An image state above a dielectric film in a pressing field

A film of thickness d = 5 and permittivity 1.5 lies on a metal, so v = 0.05/z + 0.24Σ (−0.2)ⁿ⁻¹/(z + 5n) over n ≥ 1. In atomic units H = −½ d²/dz² + V on the continuum z > 0, with a hard wall at 0 and V = −v + 0.0002z. Enclose E, the lowest level.

Bounds are rounded outwards (lower ones down, upper ones up), and coefficients so as to raise the parabola. Gaps and percentages come from the printed numbers.

Near 0, v ≈ 0.05/z + 0.04376, and far out v ≈ 0.25/z − (5/6)/z². Since V ≥ −0.25/z, the Coulomb level with no nodes, n = 1, gives E ≥ −0.25²/(2·1²) = −1/32. V is concave in z², so it lies below the parabola −0.02174 + 0.00005376z² that touches at z = 12. Its frequency is ω = √0.00010752, so E ≤ −0.02174 + 1.5ω ≤ −0.00618.

The positive function ψ = z (z + 7.8)^(1.092) exp(−0.197z) has
  Hψ/ψ = V − 0.0194045 + 0.057/z + 0.355124/(z + 7.8) − 0.050232/(z + 7.8)².
Interval arithmetic shows that this exceeds −0.0109 everywhere, so by Barta's theorem E does too.
Some values, each from the unrounded v:
z | z·v | V | parabola | Hψ/ψ
0.3 | 0.0624 | −0.208 | −0.0217 | 0.00590
1 | 0.0862 | −0.0860 | −0.0217 | −0.00866
3 | 0.130 | −0.0428 | −0.0213 | −0.0108
5 | 0.156 | −0.0302 | −0.0204 | −0.0108
8 | 0.179 | −0.0208 | −0.0183 | −0.0108
10 | 0.189 | −0.0169 | −0.0164 | −0.0108
20 | 0.215 | −0.00673 | −2.36e-4 | −0.0106
30 | 0.225 | −0.00150 | 0.0266 | −0.00965
50 | 0.234 | 0.00531 | 0.113 | −0.00682

Temple's E ≥ ⟨H⟩ − variance/(ρ − ⟨H⟩) needs a floor ρ under all but one level. Counting nodes in a staircase below V gives ρ = 0.001. The trial φ = z (1 + 0.15z)exp(−0.2z) has Hφ = z (0.0325 − 0.003z)exp(−0.2z) + (V + 0.05/z)φ, so ⟨H⟩ ≈ 0.009367 − 0.022182 + 0.002070 = −0.010745, the first term being kinetic, with variance 1.59e-7. Subtracting 1.59e-7/0.0117 gives E ≥ −0.01076.

Lehmann's and Ritz's bounds from z (1 + (α − 0.05)z)exp(−αz), with a geometric sequence of α chosen afresh in each row. The moments (uncertified) are Ritz's, and the variance is that of the mixture with the highest Temple bound. Gaps are relative to the last ⟨v⟩.
functions | first α | ratio | ⟨z⟩ | ⟨v⟩ | variance | lower | upper | gap/⟨v⟩ | seconds, given the α
1 | 0.2 | – | 10.3 | 0.0222 | 1.6e-7 | −0.010759 | −0.010745 | 6.4e-4 | 0.02
2 | 0.15 | 1.3 | 10.5 | 0.0219 | 4.3e-8 | −0.0107528 | −0.0107503 | 1.1e-4 | 0.02
3 | 0.2 | 1.5 | 10.5 | 0.0219 | 8.5e-9 | −0.01075149 | −0.01075078 | 3.2e-5 | 0.2
5 | 0.2 | 1.2 | 10.5 | 0.0219 | 1.0e-8 | −0.010751283 | −0.010751214 | 3.2e-6 | 0.03
8 | 0.09 | 1.3 | 10.5 | 0.0219 | 1.6e-12 | −0.01075124968 | −0.01075124956 | 5.5e-9 | 0.04

So −0.01075124968 ≤ E ≤ −0.01075124956. Half of the variance comes from z < 5.5 with one function, and from z < 32 with 8. Relative to ⟨v⟩, the earlier lower bounds fall short of the best upper one by 94% (Coulomb) and 0.68% (Barta).

Varying the pressing field:
the pressing field | parabola | lower | upper
0.00007 | −0.0078 | −0.012157 | −0.012156
0.00014 | −0.00691 | −0.011390 | −0.011389
0.0002 | −0.00618 | −0.010752 | −0.010751
0.00028 | −0.00523 | −0.009924 | −0.009923
0.00056 | −0.0021 | −0.007188 | −0.007187